Bosons at fillings 2/3, 2 and 6 of the lowest Landau level, with V₀ = 1, V₂ = 0.1, V₄ = 0.2 and V₆ = 0.1

Spinless bosons on the infinite plane are confined to the lowest Landau level, with ν particles per flux quantum. A pair with relative angular momentum m costs Vₘ, with V₀ = 1, V₂ = 0.1, V₄ = 0.2 and V₆ = 0.1, and all others zero. We bound e, the least energy per particle, in this projected model.

Bounds are rounded outwards: lower ones down, and upper ones (the trial states' energies) up. Gaps and percentages come from the printed numbers.

The guiding centres Rⱼ have a structure factor s = ⟨|Σⱼ exp(ik·Rⱼ)|²⟩/N ≥ 0, averaged over angles and without the mean density's peak. Write x = k² and [f] = ∫s f exp(−x/2) dx. A particle has on average aₘ = 2ν − 2(−1)ᵐ + [Lₘ] ≥ 0 partners of relative angular momentum m, with Laguerre's Lₘ(x). The statistics make aₘ = 0 for odd m. With U = L₀ + 0.1L₂ + 0.2L₄ + 0.1L₆ = 7/5 − (8/5)x + (7/5)x² − (7/15)x³ + (17/240)x⁴ − (1/200)x⁵ + (1/7200)x⁶, e = ½ΣVₘaₘ = 1.4ν − 1.4 + [U]/2. Since s ≥ 0, any W ≤ U has [W] ≤ [U]. A certificate is a W whose moment the constraints bound from below. Interval arithmetic proves each inequality for all x > 0.

ν = 2/3.
W = 0.658L₀ − 0.187L₁ − 0.048L₃ + 0.177L₄ − 0.008L₅ + 0.096L₆ = 0.688 − 0.913x + 2.278x²/2 − 2.5x³/6 + 1.577x⁴/24 − 0.568x⁵/120 + 0.096x⁶/720 ≤ U

x | 0.5 | 1 | 2 | 3.6 | 6.8 | 10 | 14.7
U | 0.896 | 0.799 | 1.049 | 1.188 | 1.007 | 5.956 | 74.94
W | 0.468 | 0.558 | 0.993 | 1.187 | 0.990 | 5.875 | 74.43

So [W] = 2.348 − 1.376ν + 0.658a₀ + 0.177a₄ + 0.096a₆, and e ≥ −7/15 + 1073/1500 = 373/1500.

ν = 2.
W = −0.07L₁ − 0.15L₃ − 0.12L₅ = −0.34 + 1.12x − 1.65x²/2 + 1.35x³/6 − 0.6x⁴/24 + 0.12x⁵/120 ≤ U

x | 0.5 | 1 | 2 | 4 | 6.7 | 10 | 14.3
U | 0.896 | 0.799 | 1.049 | 1.116 | 0.964 | 5.956 | 59.94
W | 0.040 | 0.156 | 0.032 | −0.036 | 0.925 | 3.360 | 57.49

So [W] = 0.68 + 0.68ν, and e ≥ 1.4 + 1.02 = 2.42.

ν = 6. Use the same certificate.

So [W] = 0.68 + 0.68ν, and e ≥ 7 + 2.38 = 9.38.

From above, a condensate with one vortex in each cell of area 2π has e = νΣU(G²) exp(−G²/2), over all reciprocal vectors. The triangular lattice's first shells, of six each, have G² = 4π/√3 times 1, 3 and 4, where U = 1.272, 2058 and 20020. The table sums all shells, unrounded. Laughlin's 1/p state has aₘ = 0 for m < p, so its energy is at most the largest that the constraints then allow.

State | ν = 2/3 | ν = 2 | ν = 6
triangular vortex lattice | 1.27 | 3.79 | 11.37
square vortex lattice | 1.24 | 3.71 | 11.11
domains of Laughlin's 1/2 and a vortex lattice | 1.20 (lattice at ν = 3/4) | 4.04 (lattice at ν = 9/4) | –

Optimized lower bounds follow, first from the pair constraints up to a given m, and last with one group of them left out.

Constraints | ν = 2/3 | ν = 2 | ν = 6 | Time
m ≤ 6 | 0.25 | 2.46 | 9.48 | 0.02 s
m ≤ 7 | 0.25 | 2.46 | 9.48 | 0.02 s
m ≤ 11 | 0.31 | 2.76 | 10.16 | 0.04 s
m ≤ 15 | 0.34 | 2.78 | 10.16 | 0.05 s
m ≤ 19 | 0.34 | 2.78 | 10.17 | 0.07 s
m ≤ 19 without the statistics' zeros | 0 | 1.39 | 6.99 | –
m ≤ 19 without aₘ ≥ 0 | 0.27 | 2.74 | 10.12 | –

With gaps relative to the best trial energy:
At ν = 2/3, 0.34 ≤ e ≤ 1.20 (72%).
At ν = 2, 2.78 ≤ e ≤ 3.71 (25%).
At ν = 6, 10.17 ≤ e ≤ 11.11 (8.5%).

The first amplitudes at the relaxations' optima are uncertified, and 0 means under 0.0005.

m | 0 | 2 | 4 | 6
ν = 2/3: aₘ with pair constraints | 0 | 5.12 | 0.63 | 0.56
ν = 2: aₘ with pair constraints | 3.10 | 12.79 | 3.30 | 5.35
in the best trial state | 4.72 | 11.31 | 4.51 | 6.48
ν = 6: aₘ with pair constraints | 12.58 | 34.99 | 14.14 | 14.33
in the best trial state | 14.16 | 33.92 | 13.54 | 19.45